Three lower bounds compared for a quadratic-plus-sextic potential in four dimensions

(a) A particle in four dimensions has H = −∇² + V with V = r⁶/2 − 2r² (ħ²/2m = 1). E₀ is its lowest energy with angular momentum ℓ = 1. Bound E₀ by a solvable potential, by a factorization and by Temple's inequality.
(b) As in (a), with V = 9r⁶ − 2r².

Bounds are rounded outwards (lower ones down, upper ones up), and energy variances are rounded up. Gaps, percentages and ratios of misses come from the rounded numbers as printed.

(a) Writing ψ = rYf(r), with Y a spherical harmonic, makes f a radial function in 6 dimensions, with ∇²f = f″ + 5f′/r and weight r⁵.

The harmonic potential V₀ = 9r²/4 has levels eₙ = (3/2)(4n + 6). Since
  V − V₀ + 29/6 = r⁶/2 − 17r²/4 + 29/6 = (r² − 3/2)²(r²/2 + 3/16) + (21/16)(r² − 11/6)² ≥ 0
min–max gives E₀ ≥ 9 − 29/6 = 25/6.

For real W(r), integrating ‖f′ + Wf‖² by parts gives H = A†A + U, with A = d/dr + W and U = V + div W − W², where div W = W′ + 5W/r (it is enough to treat f that vanish near r = 0). As A†A ≥ 0, E₀ ≥ inf U, and a number lies under U if the difference can be written with no negative term. With W = br³ + ar, U = (1/2 − b²)r⁶ − 2abr⁴ + (−a² + 8b − 2)r² + 6a, and inf U is largest near a = 1.00 and b = 0.500. For W = r³/2 + r,
  div W = 4r² + 6 and W² = r⁶/4 + r⁴ + r²
  U = r⁶/4 − r⁴ + r² + 6
  U − 6 = r⁶/4 − r⁴ + r² = (1/4)r²(r² − 2)² ≥ 0
so E₀ ≥ 6.

Let E₁ be the next level in this sector. The harmonic potential V₀ = 4r² has levels eₙ = 2(4n + 6). Since
  V − V₀ + 8 = r⁶/2 − 6r² + 8 = (r² − 2)²(r²/2 + 2) ≥ 0
min–max gives E₁ ≥ 20 − 8 = 12. If E₁ ≥ ρ, then (H − E₀)(H − ρ) ≥ 0, so a state of mean energy η < ρ and variance σ² gives Temple's bounds η − σ²/(ρ − η) ≤ E₀ ≤ η.

For f = (1 + r²)φ with φ = e^(−3r²/2), (H − 6)f = (r⁸/2 + r⁶/2 − 11r⁴ + 13r²)φ. Averaging over the normalized φ², ⟨rⁿ⁺²⟩/⟨rⁿ⟩ = (n + 6)/6, so ⟨r²⟩ = 1, ⟨r⁴⟩ = 4/3, ⟨r⁶⟩ = 20/9, ⟨r⁸⟩ = 40/9, ⟨r¹⁰⟩ = 280/27, ⟨r¹²⟩ = 2240/81, ⟨r¹⁴⟩ = 2240/27 and ⟨r¹⁶⟩ = 22400/81. Then
  ‖f‖² = ⟨r⁴ + 2r² + 1⟩ = 4/3 + 2 + 1 = 13/3
  (f, (H − 6)f) = ⟨r¹⁰/2 + r⁸ − 21r⁶/2 + 2r⁴ + 13r²⟩ = 140/27 + 40/9 − 70/3 + 8/3 + 13 = 53/27
  ‖(H − 6)f‖² = ⟨r¹⁶/4 + r¹⁴/2 − 43r¹²/4 + 2r¹⁰ + 134r⁸ − 286r⁶ + 169r⁴⟩ = 5600/81 + 1120/27 − 24080/81 + 560/27 + 5360/9 − 5720/9 + 676/3 = 524/27
so η = 6 + (53/27)/(13/3) = 755/117 and σ² = (524/27)/(13/3) − (53/117)² < 4.28. Thus E₀ ≥ 755/117 − 4.28/(12 − 755/117) > 5.68.

So 6.00 ≤ E₀ ≤ 6.46, a gap of 5.9% of the height above the bottom of the well (7.77). Numerically (uncertified) E₀ ≈ 6.230. On the same scale the lower bounds 4.16, 6.00 and 5.68 miss it by 27%, 3.0% and 7.1%, and the upper by 3.0%. Here the factorization comes 0.55/0.23 ≈ 2.4 times closer than Temple's inequality.

(b) The harmonic potential V₀ = 16r² has levels eₙ = 4(4n + 6). Since
  V − V₀ + 59/6 = 9r⁶ − 18r² + 59/6 = 9r²(r² − 5/6)² + 15(r² − 97/120)² + 31/960 ≥ 0
min–max gives E₀ ≥ 24 − 59/6 = 85/6.

With W = br² + a/r, U = 9r⁶ − b²r⁴ − 2r² + (7b − 2ab)r + (4a − a²)/r², and inf U is largest near a = 0.332 and b = 4.30. For W = 13r²/3 + 1/(3r),
  div W = 91r/3 + 4/(3r²) and W² = 169r⁴/9 + 26r/9 + 1/(9r²)
  U = 9r⁶ − 169r⁴/9 − 2r² + 247r/9 + 11/(9r²)
  r²(U − 84/5) = 9r⁸ − 169r⁶/9 − 2r⁴ + 247r³/9 − 84r²/5 + 11/9 = (r − 1)²[r(r − 1/2)²(9r³ + 27r² + 1187r/36 + 74/3) + (445/144)(r − 276/445)² + 1/89] + r/15 + 1/45 ≥ 0
so E₀ ≥ 84/5 = 16.8.

The harmonic potential V₀ = 25r² has levels eₙ = 5(4n + 6). Since
  V − V₀ + 18 = 9r⁶ − 27r² + 18 = (r² − 1)²(9r² + 18) ≥ 0
min–max gives E₁ ≥ 50 − 18 = 32.

For f = φ = e^(−5r²/2), (H − 30)f = (9r⁶ − 27r²)φ. Averaging over the normalized φ², ⟨rⁿ⁺²⟩/⟨rⁿ⟩ = (n + 6)/10, so ⟨r²⟩ = 3/5, ⟨r⁴⟩ = 12/25, ⟨r⁶⟩ = 12/25, ⟨r⁸⟩ = 72/125 and ⟨r¹²⟩ = 4032/3125. Then
  (f, (H − 30)f) = ⟨9r⁶ − 27r²⟩ = 108/25 − 81/5 = −297/25
  ‖(H − 30)f‖² = ⟨81r¹² − 486r⁸ + 729r⁴⟩ = 326592/3125 − 34992/125 + 8748/25 = 545292/3125
so η = 30 − 297/25 = 453/25 and σ² = 545292/3125 − (297/25)² < 33.4. Thus E₀ ≥ 453/25 − 33.4/(32 − 453/25) = 136316/8675 > 15.71.

So 16.80 ≤ E₀ ≤ 18.12, a gap of 7.4% of the height above the bottom of the well (17.8). Numerically (uncertified) E₀ ≈ 17.412. On the same scale the lower bounds 14.16, 16.80 and 15.71 miss it by 18%, 3.4% and 9.6%, and the upper by 4.0%. Here the factorization comes 1.702/0.612 ≈ 2.8 times closer than Temple's inequality.